Two bosons on a ring with two barriers

Two bosons (ħ = m = 1) move in the continuum on a ring of circumference 10, with −5 ≤ x ≤ 5, in the potential v(x) = 0.5χ[−2.75, −2.25] + 0.2χ[2.25, 2.75], where χ is 1 on its interval and 0 elsewhere. They have the Rydberg-dressed repulsion w(r) = 0.5/[1 + r⁶] along the chord r = (10/π)|sin(πΔx/10)|. E is the lowest level without flux. What does a flux Φ of half a quantum do?

Bounds, including those on one-particle levels, are rounded outwards (lower ones down, upper ones up). Tabulated gaps come from the printed numbers.

The lowest one-particle levels are:
Φ | orbital | free wavenumber | energy to first order in v | certified at least
0 | 1 | 0 | 0 + 0.0350 | 0.0295
0 | 2, 3 | ±(1/5)π | 0.1974 + 0.0350 ± 0.0344 | 0.1979, 0.2623
0 | 4, 5 | ±(2/5)π | 0.7896 + 0.0350 ± 0.0327 | 0.7917, 0.8574
½ | 1, 2 | ±(1/10)π | 0.0493 + 0.0350 ± 0.0149 | 0.0678, 0.0899
Dropping w gives E ≥ 2 × 0.0295 = 0.0590.

A preliminary trial state gives E ≤ 0.13. Bazley's inequality w ≥ P[P(w + c)⁻¹P]⁻¹P − c holds for any projection P and shift c > 0. If P keeps the orbital products with energy under the cutoff 0.13 + c, all others stay at or above 0.13, and a finite matrix gives the bound. For the orbitals (1,1) alone, ⟨w⟩ ≈ 0.110 would become 1/5.197 − 0.15 ≈ 0.042 at c = 0.15. The cutoff 0.28 keeps (1,1) and (1,2), where 1/(w + 0.15) ≈ [[5.197, 0], [0, 3.909]]. From unrounded entries and orbital energies, H becomes [[0.1015, 0], [0, 0.3333]], which gives 0.101. The best trial state's main configurations in the first eight orbitals have these uncertified weights.
orbitals | energy | in that matrix's lowest state | in the best trial state
(1,1) | 2 × 0.0295 = 0.0590 | 1.0000 | 0.9285
(2,2) | 2 × 0.1979 = 0.3958 | left out | 0.0485
(3,3) | 2 × 0.2623 = 0.5246 | left out | 0.0188
(1,3) | 0.0295 + 0.2623 = 0.2918 | left out | 0.0028
(4,4) | 2 × 0.7917 = 1.5834 | left out | 0.0007
(5,5) | 2 × 0.8574 = 1.7148 | left out | 0.0006
all others | – | under 0.0005 | 0.0001

Rayleigh–Ritz gives upper bounds, and gaps are relative to w's effect, 0.0689.
c | cutoff | states | lower | upper | gap | time
0.15 | 0.28 | 2 | 0.101 | 0.170 | 100% | 20 ms
0.7 | 0.83 | 7 | 0.1245 | 0.1305 | 8.7% | 20 ms
3 | 3.13 | 25 | 0.12779 | 0.12820 | 0.60% | 20 ms
10 | 10.13 | 86 | 0.127903 | 0.127931 | 0.041% | 30 ms
30 | 30.13 | 249 | 0.1279134 | 0.1279177 | 0.0062% | 70 ms
At the fixed cutoff 10.13, c = 0.5 gives 0.127632, c = 5 gives 0.127882, c = 10 gives 0.127903 and c = 11 gives only the omitted states' 10.13 − 11 = −0.87. Altogether 0.1279134 ≤ E ≤ 0.1279177. Even without w, the enclosures of the orbital energies would leave a gap of 3.5×10⁻⁶.

The same method encloses the other state.
state | bound without w | main orbitals and weight | lower | upper | minus E
lowest level at Φ = ½ | 0.1356 | (1,1), 62% | 0.2044452 | 0.2044482 | [0.0765275, 0.0765348]
The flux raises the ground state by between 0.0765275 and 0.0765348.

Other repulsions give:
w | ground state at Φ = 0 | at Φ = ½ | shift
0.05/[1 + r⁶] | [0.06959, 0.06961] | [0.14904, 0.14905] | [0.07943, 0.07946]
0.125/[1 + r⁶] | [0.08339, 0.08340] | [0.16464, 0.16465] | [0.08124, 0.08126]
0.25/[1 + r⁶] | [0.10205, 0.10206] | [0.18259, 0.18260] | [0.08053, 0.08055]
0.75/[1 + r⁶] | [0.14453, 0.14455] | [0.21795, 0.21796] | [0.07340, 0.07343]